Weighted clusters for the spin-1/2 Heisenberg model in a field on a bond-depleted body-centred cubic lattice, J = (0.8, 0.4, 0.5, 1), h = 0.6

Spins 1/2 sit on an infinite body-centred cubic lattice with 7/20 of its bonds removed. Its 3D cell has five sites (A1, A2, B1, B2, C), and A2(0,0,1) is A2 shifted by (0,0,1) cells. Each cell's 13 bonds form four symmetry classes:
class 1, J₁ = 0.8: A1–A2(0,0,1), A1–A2(−1,0,1), A1–A2(0,1,1) (making sheets)
class 2, J₂ = 0.4: A1–B2, A1–B2(−1,0,0), A1–B2(−1,−1,0), A2–B1, A2–B1(1,0,0), A2–B1(1,1,0) (making sheets)
class 3, J₃ = 0.5: A1–C, A2–C(0,−1,−2) (making three-site paths)
class 4, J₄ = 1: A1–B1, A2–B2 (making dimers)
H = Σ J Sᵢ·Sⱼ − h Σ Sᶻᵢ counts each bond once, with h = 0.6 and ħ = 1. Bound the ground-state energy per site, e.

Bounds are rounded outwards (lower ones down, upper ones up), and the levels in the term-by-term sum down. Unless stated otherwise, gaps and percentages come from the printed numbers.

Let c₁, c₂, c₃, c₄ be the means of ⟨S·S⟩ over each class and m(A), m(B), m(C) those of ⟨Sᶻ⟩ over each letter's sites. Then e = 0.48 c₁ + 0.48 c₂ + 0.2 c₃ + 0.4 c₄ − 0.24 m(A) − 0.24 m(B) − 0.12 m(C). Let each bond take the field (2/17)|J| from an A site, (3/11)|J| from a B site and 0.6 |J| from a C site. One bond splits by its total Sᶻ, with levels −0.6, 0.2, 9/85, 5/17 in class 1; −0.1 ± √(0.2² + (29/935)²), 41/1870, 333/1870 in class 2; −0.125 ± √(0.25² + (41/340)²), −37/680, 207/680 in class 3; −0.25 ± √(0.5² + (29/374)²), 41/748, 333/748 in class 4. Term by term, e ≥ −(3/5) × 0.6 − (6/5) × 0.3024 − (2/5) × 0.4026 − (2/5) × 0.756 > −1.1864.

Any state bounds e from above. These repeat a unit along the given cell vectors, perhaps with commuting or disjoint gates on top, so that interval arithmetic can evaluate them on the infinite lattice.
optimized unit | repeated by | e ≤
ten unentangled spins | (1,0,0) (0,1,2) (0,1,0) | −0.4492
ten spins with 26 commuting gates exp(−iθSᶻSᶻ), one a bond, in local axes | (1,0,0) (0,1,2) (0,1,0) | −0.5194
one 10-site cluster | (1,0,0) (0,1,2) (0,1,0) | −0.4973
one 10-site cluster joined by two 4-site gates | (1,0,0) (0,1,2) (0,1,0) | −0.5085

For Anderson's cluster bound, spread one cell's total couplings, 2.4 for c₁, 2.4 for c₂, 1 for c₃, 2 for c₄, −1.2 for m(A), −1.2 for m(B) and −0.6 for m(C), over the matching terms in a cluster, to make an operator W. Averaged over its symmetry copies, ⟨W⟩ = 5e in the ground state, so e ≥ λ/5 for its lowest eigenvalue λ. The weights can be tuned, and other terms added with weights that cancel over equivalent places, since neither changes that average. These are five of 38 clusters tried with tuned weights, each the best trade-off of bound and simplicity in its size range, except IV, picked as a weaker contrast:
I, a class-2 bond with five of its ten neighbours: A1, B2, B1, A2, C, A2(0,0,1), A2(0,1,1)
II, a class-2 bond with seven of its ten neighbours: A1, B2, B1, A2, C, A2(0,0,1), A2(0,1,1), A1(1,0,0), A1(1,1,0)
III, a class-2 bond with its ten neighbours: A1, B2, B1, A2, C, A2(0,0,1), A2(0,1,1), A1(1,0,0), A1(1,1,0), A2(−1,0,1), B2(−1,0,0), B2(−1,−1,0)
IV, a class-1 hexagon with two of its 32 neighbours and four further sites: A1, A2(0,0,1), A1(1,0,0), A2(1,1,1), A1(1,1,0), A2(0,1,1), B2, B1(1,1,1), A2, A1(1,1,1), C(1,1,1), C(0,−1,−2)
V, a class-2 bond with its ten neighbours and two further sites: A1, B2, B1, A2, C, A2(0,0,1), A2(0,1,1), A1(1,0,0), A1(1,1,0), A2(−1,0,1), B2(−1,0,0), B2(−1,−1,0), B1(0,0,1), B1(0,1,1)

The table has certified lower bounds on e, with the number of free weights in brackets. The gap is from a row's best bound to the best trial state's energy, relative to that energy's magnitude, 0.5194.
cluster | sites | bonds by class | equal weights | tuned weights | added pair terms | added three-site terms | gap | seconds
I | 7 | 2+2+1+2 | −0.7556 | −0.6230 (5) | −0.6230 (9) | −0.6228 (17) | 20% | 0.7
II | 9 | 4+4+1+2 | −0.7185 | −0.6063 (8) | −0.6031 (22) | −0.6000 (63) | 16% | 2
III | 12 | 5+6+1+2 | −0.7308 | −0.5646 (12) | −0.5565 (50) | not run | 7.1% | 10
IV | 12 | 6+6+2+2 | −0.6879 | −0.6652 (1) | none free | none free | 28% | 2
V | 14 | 5+10+1+2 | −0.7044 | −0.5642 (15) | −0.5546 (67) | not run | 6.8% | 62
On V, tuned weights close 76% of the gap from −0.7044 and added pair terms 5.2%. The 9 sites of II beat the 12 of IV by 0.0652.

Number the sites of II from 1 to 9. Each row's terms share its weight evenly.
for | terms | equal weight | mean in a ground state of that W | tuned weight
c₁ | 1–6, 1–7 | 1.2 | −0.243 | 2.39
c₁ | 6–8, 7–9 | 1.2 | −0.617 | 0.01
c₂ | 1–2 | 0.6 | −0.258 | 1.56
c₂ | 2–8, 2–9 | 1.2 | −0.263 | 0.76
c₂ | 3–4 | 0.6 | −0.386 | 0.08
c₃ | 1–5 | 1 | −0.427 | 1
c₄ | 1–3 | 1 | −0.394 | 1.44
c₄ | 2–4 | 1 | −0.490 | 0.56
m(A) | 1 | −0.2 | −0.307 | −0.91
m(A) | 4 | −0.2 | −0.324 | −0.21
m(A) | 6, 7 | −0.4 | 0.262 | 0.16
m(A) | 8, 9 | −0.4 | −0.256 | −0.24
m(B) | 2 | −0.6 | 0.319 | −0.84
m(B) | 3 | −0.6 | 0.380 | −0.36
m(C) | 5 | −0.6 | 0.422 | −0.6
Equal weights let c₁ be −0.617 on 6–8 but −0.243 on the equivalent 1–6. Tuning gives these two terms the weights 0.0050 and 1.2, and both means become −0.357 in a mixture of the tuned W's lowest states. For total Sᶻ = −1/2, 1/2, 3/2, 5/2, 7/2, W's lowest levels are −2.9432, −3.0311, −3.0315, −2.9367, −2.6494, and no other sector goes below the least of them. With these rounded weights, interval Cholesky factorization proves W ≥ −3.0316, so e ≥ −0.6064. The table's −0.6063 comes from a separate certificate, with the weights tuned to seven decimals.

That optimum still tells apart operators that the lattice makes equivalent. Added terms equalize the sets (a), (b) and (c) in turn, each the best of up to four tried, using five of the 14 further free weights.
set | added terms | mean just before its turn | weight
(a) | SˣSˣ + SʸSʸ on 1–8, 1–9 | 0.187 | −0.859
(a) | SˣSˣ + SʸSʸ on 6–7 | 0.228 | 0.571
(a) | SˣSˣ + SʸSʸ on 8–9 | 0.244 | 0.288
(b) | Sᶻ₁Sᶻ₈, Sᶻ₁Sᶻ₉ | 0.055 | −0.716
(b) | Sᶻ₆Sᶻ₇ | 0.065 | 0.545
(b) | Sᶻ₈Sᶻ₉ | 0.065 | 0.171
(c) | SˣSˣ + SʸSʸ on 1–4 | 0.187 | −0.273
(c) | SˣSˣ + SʸSʸ on 4–8, 4–9 | 0.204 | 0.273
The 15 earlier weights are now 2.4, 0, 1.597, 0.734, 0.069, 1, 1.496, 0.504, −0.764, −0.232, 0.14, −0.344, −0.798, −0.402, −0.6. With this rounding, W ≥ −3.0174, so e ≥ −0.6035, a gain of 0.0029. With unrounded weights, the three steps bring 54%, 29% and 17% of the gain. The table's −0.6031 comes from a separate certificate, with all 22 free weights tuned to seven decimals.

The best lower bound is the table's entry for V with added pair terms, whose certificate isn't printed. So −0.5546 ≤ e ≤ −0.5194, which is 0.0702 to 0.1054 below the unentangled state's −0.4492. Diagonalizing 15 sites with periods (2,1,0) (1,0,1) (0,1,1) gives an uncertified −0.4124, which the upper bound rules out for the infinite lattice.
uncertified mean | optimum of cluster V | best trial state | difference × coefficient in e
c₁ | −0.2889 | −0.2770 | 0.0057
c₂ | −0.2572 | −0.2329 | 0.0117
c₃ | −0.2137 | −0.2041 | 0.0019
c₄ | −0.3877 | −0.3534 | 0.0137
m(A) | −0.0337 | −0.0286 | −0.0012
m(B) | 0.2284 | 0.2235 | 0.0012
m(C) | 0.3983 | 0.3808 | 0.0021
The last column adds up to 0.0351, which differs from cluster V's gap of 0.0352 owing to rounding.

Retuning cluster III, without added terms, at other values of h gives these bounds, beside some of its uncertified means:
h | e ≥ | m(A) | m(B) | m(C)
0 | −0.5052 | 0.00 | 0.00 | 0.00
0.2 | −0.5136 | −0.03 | 0.11 | 0.23
0.4 | −0.5351 | −0.04 | 0.19 | 0.35
0.8 | −0.5993 | −0.03 | 0.28 | 0.43
1 | −0.6386 | −0.01 | 0.31 | 0.45
1.4 | −0.7298 | 0.02 | 0.36 | 0.47
Used as a trial state at another h, the original ground state has energy e + (−0.4 m(A) − 0.4 m(B) − 0.2 m(C))(h − 0.6), which can't be below that row's bound. Since e ≤ −0.5194, h = 1.4 gives 0.4 m(A) + 0.4 m(B) + 0.2 m(C) ≤ (−0.7298 + 0.5194)/(−0.8) ≤ 0.263 and h = 0 gives 0.4 m(A) + 0.4 m(B) + 0.2 m(C) ≥ (−0.5052 + 0.5194)/0.6 ≥ 0.023.